Moment hierarchy for the spin-1/2 Heisenberg model on the Cairo pentagonal lattice, J = (0.8, 1)

Spins 1/2 sit on the infinite Cairo pentagonal lattice (the dual of the tiling 3².4.3.4). Its 2D cell has six sites (A1, A2, B1 to B4), and B2(0,−1) is B2 shifted by (0,−1) cells. Each cell's ten bonds form two symmetry classes:
class 1, J₁ = 0.8: A1–B1, A1–B2(0,−1), A1–B3, A1–B4, A2–B1(1,0), A2–B2, A2–B3, A2–B4(1,1) (making a connected net)
class 2, J₂ = 1: B1–B2, B3–B4(1,0) (making dimers)
H = Σ J Sᵢ·Sⱼ counts each bond once, with ħ = 1. Bound the ground-state energy per site, e.

Bounds and proved ranges are rounded outwards (lower ends down, upper ends up), and a tiny safety margin can shift even round values. Gaps and percentages come from the printed numbers.

Let c₁, c₂ be the means of ⟨S·S⟩ over each class. Then e = (16/15)c₁ + (1/3)c₂. Squares give a first bound. Their four-spin terms cancel by S×S = iS, and an unbonded pair is given its extreme S·S.
Let S be A1's spin, and L₁ the sum over B1, B2(0,−1), B3, B4. For U = −3S − 0.5 L₁ + iS×L₁ and V = 1.5 + S·L₁,
  0 ≤ U†·U + V² = 9 + 10S·L₁ + L₁².
On average S·L₁ = 4c₁ and L₁² ≤ 6, so 40c₁ ≥ −15.
Let S be B1's spin, and L₁ the sum over A1, A2(−1,0) and L₂ the spin of B2. For U = −2.2 S − 0.4 L₁ − 0.5 L₂ + iS×(0.8 L₁ + L₂) and V = 1.1 + S·(0.8 L₁ + L₂),
  0 ≤ U†·U + V² = 4.84 + 5.76 S·L₁ + 6.8 S·L₂ + 0.64 L₁² + 1.6 L₁·L₂ + L₂².
On average S·L₁ = 2c₁, S·L₂ = c₂, L₁² ≤ 2, L₁·L₂ ≤ 0.5 and L₂² = 0.75, so 11.52 c₁ + 6.8 c₂ ≥ −7.67.
Multiplying by 0.01255 and 0.04902 and adding gives e ≥ −0.56424 + R, with the remainder R = −0.00005 c₁ − 0.000003 c₂ (rounded away from zero). Since c₁ ≤ 1/4 and c₂ ≤ 1/4, R ≥ −0.00002. So e ≥ −0.5643.

Any state bounds e from above. These repeat a unit along the given cell vectors, perhaps with commuting or disjoint gates on top, so that interval arithmetic can evaluate them on the infinite lattice.
optimized unit | repeated by | e ≤
twelve unentangled spins | (1,1) (1,−1) | −0.2718
twelve spins with 20 commuting gates exp(−iθSᶻSᶻ), one a bond, in local axes | (1,1) (1,−1) | −0.3966
two 12-site clusters | (2,−2) (1,1) | −0.3938
one 12-site cluster joined by three 4-site gates | (1,1) (1,−1) | −0.4187

The matrix ⟨P†Q⟩ over any list of operators is positive semidefinite in every state. A ground state averaged over symmetries keeps its energy, so entries can be equated under translations and 8 point operations, and many vanish or coincide by spin symmetries and time reversal. Optimizing over the remaining entries, or moments, is a semidefinite program, whose dual certificate is verified in interval arithmetic. Lists are centred on A1 and B1, with 1 included, and reach is the sum of an operator's sites' distances from the centre, in bonds. For example, with A1, B1, B3 as sites 0 to 2, the matrix's real part, summed over components, includes
P \ Q | S₀ | S₁ | S₂ | iS₀×S₁ | iS₀×S₂
S₀ | 3/4 | c₁ | c₁ | −c₁ | −c₁
S₁ | c₁ | 3/4 | ⟨S₁·S₂⟩ | c₁ | 0
S₂ | c₁ | ⟨S₁·S₂⟩ | 3/4 | 0 | c₁
iS₀×S₁ | −c₁ | c₁ | 0 | 3/8 − (1/2)c₁ | (1/2)⟨S₁·S₂⟩
iS₀×S₂ | −c₁ | 0 | c₁ | (1/2)⟨S₁·S₂⟩ | 3/8 − (1/2)c₁

rung | operators added (how many at each centre) | moments | e ≥ | relative gap to −0.4187 | uncertified c₁, c₂ | seconds
1 | Sᵢ to reach 1 (5+4) | 6 | −1.0501 | 151% | −0.75, −0.75 | <0.1
2 | Sᵢ to reach 5 (61+59) | 102 | −0.8157 | 95% | −0.53, −0.75 | <0.1
3 | Sᵢ·Sⱼ on bonds to reach 6 (32+31) | 175 | −0.6074 | 45% | −0.39, −0.56 | 0.1
4 | Sᵢ×Sⱼ on bonds to reach 6 (32+31) | 320 | −0.4944 | 18% | −0.32, −0.47 | 0.3
5 | rank-2 SᵢSⱼ on bonds to reach 6 (32+31) | 320 | −0.4944 | 18% | −0.32, −0.47 | 0.3
6 | products of spins two steps apart to reach 3 (66+51) | 808 | −0.4859 | 16% | −0.31, −0.45 | 0.9
7 | three-spin products to reach 3 (56+44) | 1315 | −0.4646 | 11% | −0.29, −0.46 | 2
8 | Sᵢ·Sⱼ on bonds to reach 10 (88+84); Sᵢ×Sⱼ on bonds to reach 12 (124+124); rank-2 SᵢSⱼ on bonds to reach 10 (88+84); products of spins two steps apart to reach 5 (174+162); three-spin products to reach 7 (200+176) | 6924 | −0.4584 | 9.5% | −0.29, −0.45 | 110
Rank 2 is the symmetric traceless part of the tensor product, and pairs two steps apart get all three products. Three-spin products live on connected triples, as Sᵢ(Sⱼ·Sₖ) and Sᵢ·(Sⱼ×Sₖ). The levels of a three-arm star require 2c₁ + c₂ ≥ −1.25, but rungs 1, 2 and 3 have −2.25, −1.81 and −1.34. Rung 4 has −1.11.

Starting from rung 7's −0.4646, each group of operators is either dropped or extended by one shell, and the extensions' gains were used to choose rung 8:
operators | e ≥ if dropped | next reach (how many) | moments | e ≥ if extended
Sᵢ | −0.4695 | 6 (85+84) | 1601 | −0.4645
Sᵢ·Sⱼ on bonds | −0.4672 | 7 (52+49) | 1429 | −0.4644
Sᵢ×Sⱼ on bonds | −0.4711 | 7 (52+49) | 1542 | −0.4627
rank-2 SᵢSⱼ on bonds | −0.4646 | 7 (52+49) | 1656 | −0.4646
products of spins two steps apart | −0.4703 | 4 (114+108) | 1828 | −0.4637
three-spin products | −0.4859 | 5 (104+96) | 2391 | −0.4626
Dropping three-spin products costs most, 0.0213 or 46% of that rung's gap. Adding Sᵢ·Sⱼ on bonds gained 0.2083 at first, but only 0.0026 of that is lost by dropping them now.

Rung 8 raises the −0.5643 worked out above to −0.4584, with a separate certificate that isn't printed. So −0.4584 ≤ e ≤ −0.4187, which is 0.1469 to 0.1866 below the unentangled state's −0.2718. Diagonalizing 12 sites with periods (1,1) (1,−1) gives an uncertified −0.4591, which the lower bound rules out for the infinite lattice. Minimizing and maximizing a mean under rung 7 and e ≤ −0.4187 bounds it too.
symmetry-averaged mean | rung 8, uncertified | best trial state | proved range
c₁ | −0.288 | −0.238 | −0.336 to −0.189
c₂ | −0.454 | −0.495 | −0.651 to −0.182
S·S on A1–B2 (2 steps) | 0.115 | not run | −0.045 to 0.186
S·S on A1–A2 (2 steps) | 0.037 | not run | −0.150 to 0.176
S·S on A1–B1(1,0) (3 steps) | 0.051 | not run | ≥ −0.281
S·S on A1–A1(1,0) (3 steps) | −0.132 | not run | −0.486 to 0.239
S·S on A1–B1(−1,0) (4 steps) | 0.090 | not run | not run

At other values of J₁, rung 7 and a state with commuting gates, its repeating unit and angles chosen afresh for each row, give these bounds, beside the rung's uncertified means:
J₁ | e ≥ | e ≤ | relative gap | c₁ | c₂ | S·S on A1–B2
0.2 | −0.2699 | −0.2602 | 3.7% | −0.14 | −0.69 | 0.12
0.4 | −0.3211 | −0.2919 | 10% | −0.23 | −0.59 | 0.15
0.6 | −0.3889 | −0.3397 | 14% | −0.27 | −0.51 | 0.14
1 | −0.5441 | −0.4587 | 19% | −0.30 | −0.42 | 0.10
1.2 | −0.6257 | −0.5237 | 19% | −0.31 | −0.40 | 0.09
1.6 | −0.7923 | −0.6589 | 20% | −0.32 | −0.36 | 0.07